Choosing moments to bound the energy of the trityl radical in the Hubbard model

The molecule is C₁₉H₁₅, with the SMILES c1ccc([C](c2ccccc2)c2ccccc2)cc1. Its 19 carbons, numbered in that order, have one π orbital each, and the 21 bonds are 1–2–…–11, 12–13–14–15–16–17, 18–19, 1–19, 4–18, 5–12, 6–11 and 12–17. The Hamiltonian is H = −t Σ hᵢⱼ + U Σ nᵢ↑nᵢ↓, where hᵢⱼ = Σσ (c†ᵢσ cⱼσ + h.c.) hops along a bond. Here t = 1 and U = 8, so energies are in units of t.

E₀ is the lowest energy of this finite lattice model with 19 π electrons. Which of 10 families of constraints raise a lower bound on it most cheaply?

Bounds are rounded outwards (lower ones down, upper ones up), and in the table of candidates, shares between 1.5% and 2% are rounded down. Unless stated otherwise, gaps and percentages come from the printed numbers.

The Hückel levels are ±2.394, ±2 (twice), ±1.506, ±1 (five times) and 0, so 19 free electrons leave an open shell, with one in the orbital at 0, at a total of −25.80. With the interaction, the best determinant found gives E₀ ≤ −5.147, and a matrix-product state of bond dimension 200 gives E₀ ≤ −6.757. Their difference, 1.610, serves as the correlation energy.

A ground state chosen with total Sᶻ = ½ makes the matrix ⟨A†B⟩ positive semidefinite for A, B in any list of operators, and has ⟨A†(Σnᵢ − 19)⟩ = ⟨A†(Sᶻ − ½)⟩ = 0, so the least ⟨H⟩ under these conditions is a lower bound. The first list has 1, cᵢσ, nᵢ, nᵢ↑nᵢ↓, cᵢ↑cᵢ↓, the spins Sᵢ and their adjoints. Averaging over particle–hole conjugation and the 48 permutations of the atoms that preserve H leaves 188 unknown moments, and the bound is −25.801, which up to rounding is no better than dropping the interaction. No state has the optimal moments found. They make atom 2 empty, single and double with probabilities p₀ = 0.000, p₁ = 1.000 and p₂ = 0.000, for which Cauchy–Schwarz limits √(⟨h₁₂⟩² + ⟨h₂₃⟩²) to √(8p₁)(√p₀ + √p₂) = 0.00, yet they have √(1.297² + 1.379²) = 1.89.

At atom 4 the equations of motion are
  [c₄↑, H] = −c₃↑ − c₅↑ − c₁₈↑ + 8n₄↓c₄↑,
  [n₄↓c₄↑, H] = 8n₄↓c₄↑ − (n₄↓c₃↑ − S⁻₄c₃↓ + c†₃↓c₄↑c₄↓) − (n₄↓c₅↑ − S⁻₄c₅↓ + c†₅↓c₄↑c₄↓) − (n₄↓c₁₈↑ − S⁻₄c₁₈↓ + c†₁₈↓c₄↑c₄↓).
They suggest some of these 10 candidates, each taken together with adjoints, spin-rotated images and i ↔ j:
- Hubbard operators: nᵢ↓cᵢ↑ on the 19 atoms
- spin-flip hops: c†ᵢ↑cⱼ↓ on the 21 bonds
- singlet pairs: cᵢ↑cⱼ↓ − cᵢ↓cⱼ↑ on the 21 bonds
- spin-dressed electrons: Sᶻᵢcⱼ↑ + S⁻ᵢcⱼ↓ on the 21 bonds
- charge-dressed electrons: nᵢcⱼ↑ on the 21 bonds
- electron triples: cᵢ↑cᵢ↓cⱼ↑ on the 21 bonds
- spin-dressed Hubbard operators: Sᶻᵢ(nⱼ↓ − ½)cⱼ↑ + S⁻ᵢ(nⱼ↑ − ½)cⱼ↓ on the 21 bonds
- distant spin dressings: Sᶻᵢcₖ↑ + S⁻ᵢcₖ↓ on the 27 pairs i, k two bonds apart
- distant charge dressings: nᵢcₖ↑ on the 27 pairs i, k two bonds apart
- two-site density matrices: ρ ⪰ 0 on the 21 bonds

Each round tries every candidate left. The table gives the share of the remaining gap that it closes, and in brackets the moments that it adds. Of those that close at least 2% and a third of the round's largest share, the best per added moment is kept. A row ends when its family is kept. We stop after six rounds. Figures for sets whose bounds aren't printed use unrounded values.

candidate | round 1 | round 2 | round 3 | round 4 | round 5 | round 6
Hubbard operators | 89% (63) | 80% (51) | 60% (51)
spin-flip hops | <0.1% (158) | 31% (150) | 43% (150) | 0% (150) | 13% (135) | 0% (135)
singlet pairs | 69% (22) | 49% (22)
spin-dressed electrons | 0% (167) | 37% (155) | 46% (155) | 50% (223)
charge-dressed electrons | 80% (158) | 62% (146) | 25% (146) | 16% (214) | 2% (323) | 4% (444)
electron triples | 0% (104) | 18% (96) | 0% (96) | 0% (96) | 0% (84) | 0% (84)
spin-dressed Hubbard operators | <0.1% (176) | 14% (164) | 24% (164) | 45% (223) | 56% (326)
distant spin dressings | 0% (215) | 24% (215) | 39% (215) | 15% (283) | 47% (466) | 36% (619)
distant charge dressings | 2% (215) | 3% (215) | 0% (215) | 1% (273) | 1.6% (451) | 1% (575)
two-site density matrices | 48% (12)

round | added | moments | largest block | seconds for the kept set | E₀ ≥ | gap/correlation energy
1 | two-site density matrices | 200 | 18 | 0.07 | −16.618 | 612%
2 | singlet pairs | 222 | 18 | 0.09 | −11.742 | 310%
3 | Hubbard operators | 273 | 18 | 0.09 | −8.771 | 125%
4 | spin-dressed electrons | 496 | 34 | 0.2 | −7.774 | 63%
5 | spin-dressed Hubbard operators | 822 | 50 | 0.5 | −7.206 | 28%
6 | distant spin dressings | 1441 | 69 | 1.9 | −7.045 | 18%

The spin-dressed electrons work together with the two-site density matrices: they raise the bound by under 0.001 in round 1, but by 3.606 in round 2. Once the singlet pairs are in, the gain from charge-dressed electrons falls from 6.125 to 1.255. Leaving one family out of the final set multiplies its gap by 1.02 (two-site density matrices), 1.00 (singlet pairs), 6.1 (Hubbard operators), 1.83 (spin-dressed electrons), 1.89 (spin-dressed Hubbard operators) and 1.56 (distant spin dressings).

Here are some uncertified moments of the optima found, beside the symmetry-averaged trial state's. Some spin correlations are left out.

moment | round 1 | round 2 | round 6 | trial state
⟨n₁↑n₁↓⟩ | 0.056 | 0.054 | 0.039 | 0.038
⟨n₂↑n₂↓⟩ | 0.056 | 0.055 | 0.040 | 0.039
⟨n₃↑n₃↓⟩ | 0.056 | 0.058 | 0.040 | 0.038
⟨n₄↑n₄↓⟩ | 0.054 | 0.073 | 0.052 | 0.050
⟨n₅↑n₅↓⟩ | 0.039 | 0.074 | 0.052 | 0.044
⟨h₁₂⟩ | 1.261 | 0.957 | 0.647 | 0.641
⟨h₂₃⟩ | 1.219 | 0.981 | 0.699 | 0.666
⟨h₃₄⟩ | 1.188 | 1.017 | 0.609 | 0.597
⟨h₄₅⟩ | 0.976 | 1.036 | 0.583 | 0.500
⟨S₁·S₂⟩ | – | – | −0.411 | −0.407
⟨S₂·S₃⟩ | – | – | −0.464 | −0.433
⟨S₃·S₄⟩ | – | – | −0.354 | −0.354
⟨S₄·S₅⟩ | – | – | −0.317 | −0.259

With the multipliers checked in interval arithmetic, the families kept give −7.045 ≤ E₀ ≤ −6.757. For other values of U, here is the bracket with the first list and Hubbard operators, and the share of it that one more family closes.

U | 1 | 2 | 4 | 16
E₀ ≤ | −21.369 | −17.594 | −12.019 | −3.500
E₀ ≥ | −21.626 | −18.369 | −13.763 | −4.855
spin-flip hops | 0% | 0% | 0% | 0%
singlet pairs | 0% | 0% | 0% | 0%
spin-dressed electrons | 46% | 52% | 49% | 52%
charge-dressed electrons | 27% | 25% | 20% | 10%
electron triples | 0% | 0% | 0% | 0%
spin-dressed Hubbard operators | 15% | 19% | 26% | 55%
distant spin dressings | 24% | 23% | 18% | 8%
distant charge dressings | 11% | 7% | 3% | 0.1%
two-site density matrices | 0% | 0% | 0% | 0%